Handy–Bessis bounds for the well 0.5x⁸ + 0.1x⁴

A particle on the whole line has H = p² + V, with V = 0.5x⁸ + 0.1x⁴ and ħ = 2m = 1. Bound the lowest level, E₀.

Bounds, including derived ones, are rounded outwards (lower ones down, upper ones up). Widths come from the printed numbers.

The lowest state has no node, so μₜ = ∫xᵗψ dx are the moments of a positive measure. For a test function h, (H − E)h = R with
  R = −h″ + (0.5x⁸ + 0.1x⁴ − E)h.
At E = E₀, ∫Rψ dx = 0. Taking h = xᵗ for even t gives
  0.5μₜ₊₈ + 0.1μₜ₊₄ − Eμₜ − t(t − 1)μₜ₋₂ = 0
With μ₀ = 1, in terms of E, μ₂, μ₄ and μ₆,
  μ₈ = 2E − 0.2μ₄
  μ₁₀ = 4 + 2Eμ₂ − 0.2μ₆
  μ₁₂ = −0.4E + 24μ₂ + 0.04μ₄ + 2Eμ₄
  μ₁₄ = −0.8 − 0.4Eμ₂ + 60μ₄ + 0.04μ₆ + 2Eμ₆
  μ₁₆ = 0.08E + 4E² − 4.8μ₂ − 0.008μ₄ − 0.8Eμ₄ + 112μ₆

Their Hankel matrix must be positive. For instance,
  μ₄μ₈ − μ₆² = 2Eμ₄ − 0.2μ₄² − μ₆² ≥ 0
  μ₆μ₁₀ − μ₈² = −4E² + 0.8Eμ₄ + 4μ₆ + 2Eμ₂μ₆ − 0.04μ₄² − 0.2μ₆² ≥ 0
Where that fails, some h has R > 0, which the integral above forbids at E₀. At E = 0.8,
  h = x⁴ − 8x² + 16.6
  h″ = 12x² − 16
  R = 0.5x¹² − 4x¹⁰ + 8.4x⁸ − 0.8x⁶ + 0.86x⁴ − 5.6x² + 2.72
R is positive, with minimum 0.29 at x ≈ ±0.791. As h > 0 too, the local energy E + R/h exceeds E, and E₀ > 0.8 (Barta).
At E = 1,
  h = x⁶ + 3x⁴ − 45x² + 89
  h″ = 30x⁴ + 36x² − 90
  R = 0.5x¹⁴ + 1.5x¹² − 22.4x¹⁰ + 44.8x⁸ − 5.5x⁶ − 24.1x⁴ + 9x² + 1
R is positive, with minimum 0.68 at x ≈ ±0.788. Also h > 0, so E₀ > 1.
At E = 1.4,
  h = x⁶ − 20x⁴ + 120x² − 174
  h″ = 30x⁴ − 240x² + 240
  R = 0.5x¹⁴ − 10x¹² + 60.1x¹⁰ − 89x⁸ + 10.6x⁶ − 19.4x⁴ + 72x² + 3.6
R is positive, with minimum 3.6 at x = 0. Here h changes sign at x ≈ ±1.46. Kept only where h < 0, so that hR < 0, the test function is a trial state of energy below E, so E₀ < 1.4.
At E = 1.17,
  h = x⁸ − 7x⁶ − 10x⁴ + 160x² − 280
  h″ = 56x⁶ − 210x⁴ − 120x² + 320
  R = 0.5x¹⁶ − 3.5x¹⁴ − 4.9x¹² + 79.3x¹⁰ − 142.17x⁸ − 31.81x⁶ + 193.7x⁴ − 67.2x² + 7.6
R is positive, with minimum 1.4 at x ≈ ±0.438. Here h changes sign at x ≈ ±1.70, so E₀ < 1.17.
The table has the best bounds found as more moments are used, each with an exactly checked h. Diagonalization guides the search for E. The interval's width is relative to the first excitation energy, E₁ − E₀ ≈ 3.12.

moments up to | largest parity block | E₀ | width | seconds
x⁸ | 3 | ≥ −0.1 | — | 0.02
x¹⁰ | 3 | ≥ −0.1 | — | 0.03
x¹² | 4 | ≥ 0.85 | — | 0.03
x¹⁴ | 4 | [1.01, 1.35] | 0.11 | 0.03
x¹⁶ | 5 | [1.01, 1.15] | 0.045 | 0.03
x²⁰ | 6 | [1.083, 1.116] | 0.011 | 0.04
x²⁴ | 7 | [1.085, 1.0933] | 0.0027 | 0.05
x²⁸ | 8 | [1.09205, 1.0932] | 3.7×10⁻⁴ | 0.06
x³² | 9 | [1.09211, 1.09231] | 6.4×10⁻⁵ | 0.07
x⁴⁰ | 11 | [1.0922483, 1.0922518] | 1.1×10⁻⁶ | 0.1

Any positive factor may multiply both the measure and the test function, which changes the recursion. With moments up to x¹⁴, and factors scaled to the diagonalized state's size:

factor | E₀ | width
exp(−0.3x²) | [1.00, 1.43] | 0.14
exp(−0.8x²) | [0.83, 1.21] | 0.12
exp(−2x²) | [1.02, 1.50] | 0.15
exp(−0.2x⁴) | [0.81, 1.21] | 0.13
exp(−0.5x⁴) | [−11.8, 1.25] | 4.2
exp(−1.3x⁴) | ≤ 1.8 | —

None of these factors narrows the interval.

Perturbation theory about the oscillator 2.56x², whose lowest state is exp(−0.8x²), multiplies that state by 1 + h₁ + h₂ + …, with
  h₁ = (530889x² − 555720x⁴ − 224000x⁶ − 76800x⁸)/3932160
Its partial sums, of the terms as rounded, compare with the best bounds on E₀ as follows.

order | energy term | sum | (sum − nearer bound)/(E₁ − E₀)
0 and 1 | ≈ 1.330 | 1.330 | 0.076
2 | ≈ −3.118 | −1.788 | −0.92
3 | ≈ 122.644 | 120.856 | 38

Let E* be the lowest level for odd states. With test functions x h,
  R = −h″ − 2x⁻¹h′ + (0.5x⁸ + 0.1x⁴ − E)h
  0.5μₜ₊₈ + 0.1μₜ₊₄ − Eμₜ − t(t + 1)μₜ₋₂ = 0
  μ₈ = 2E − 0.2μ₄
  μ₁₀ = 12 + 2Eμ₂ − 0.2μ₆
  μ₁₂ = −0.4E + 40μ₂ + 0.04μ₄ + 2Eμ₄
At E = 4,
  h = x¹⁰ − 16x⁸ + 30x⁶ + 800x⁴ − 4400x² + 6560
  h′ = 10x⁹ − 128x⁷ + 180x⁵ + 3200x³ − 8800x
  h″ = 90x⁸ − 896x⁶ + 900x⁴ + 9600x² − 8800
  R = 0.5x¹⁸ − 8x¹⁶ + 15.1x¹⁴ + 398.4x¹² − 2201x¹⁰ + 3314x⁸ + 592x⁶ − 3804x⁴ + 1600x² + 160
R is positive, with minimum 40 at x ≈ ±0.938. Also h > 0, so E* > 4.
At E = 4.34,
  h = x⁸ − 3x⁶ − 40x⁴ + 226.6x² − 322
  h′ = 8x⁷ − 18x⁵ − 160x³ + 453.2x
  h″ = 56x⁶ − 90x⁴ − 480x² + 453.2
  R = 0.5x¹⁶ − 1.5x¹⁴ − 19.9x¹² + 113x¹⁰ − 169.34x⁸ − 36.32x⁶ + 267.4x⁴ − 183.444x² + 37.88
R is positive, with minimum 1.1 at x ≈ ±0.692. Here h changes sign at x ≈ ±1.79, so E* < 4.34.
Moments up to x⁴⁰ put E* in [4.2163394, 4.216352], and E* − E₀ in [3.1240876, 3.1241037].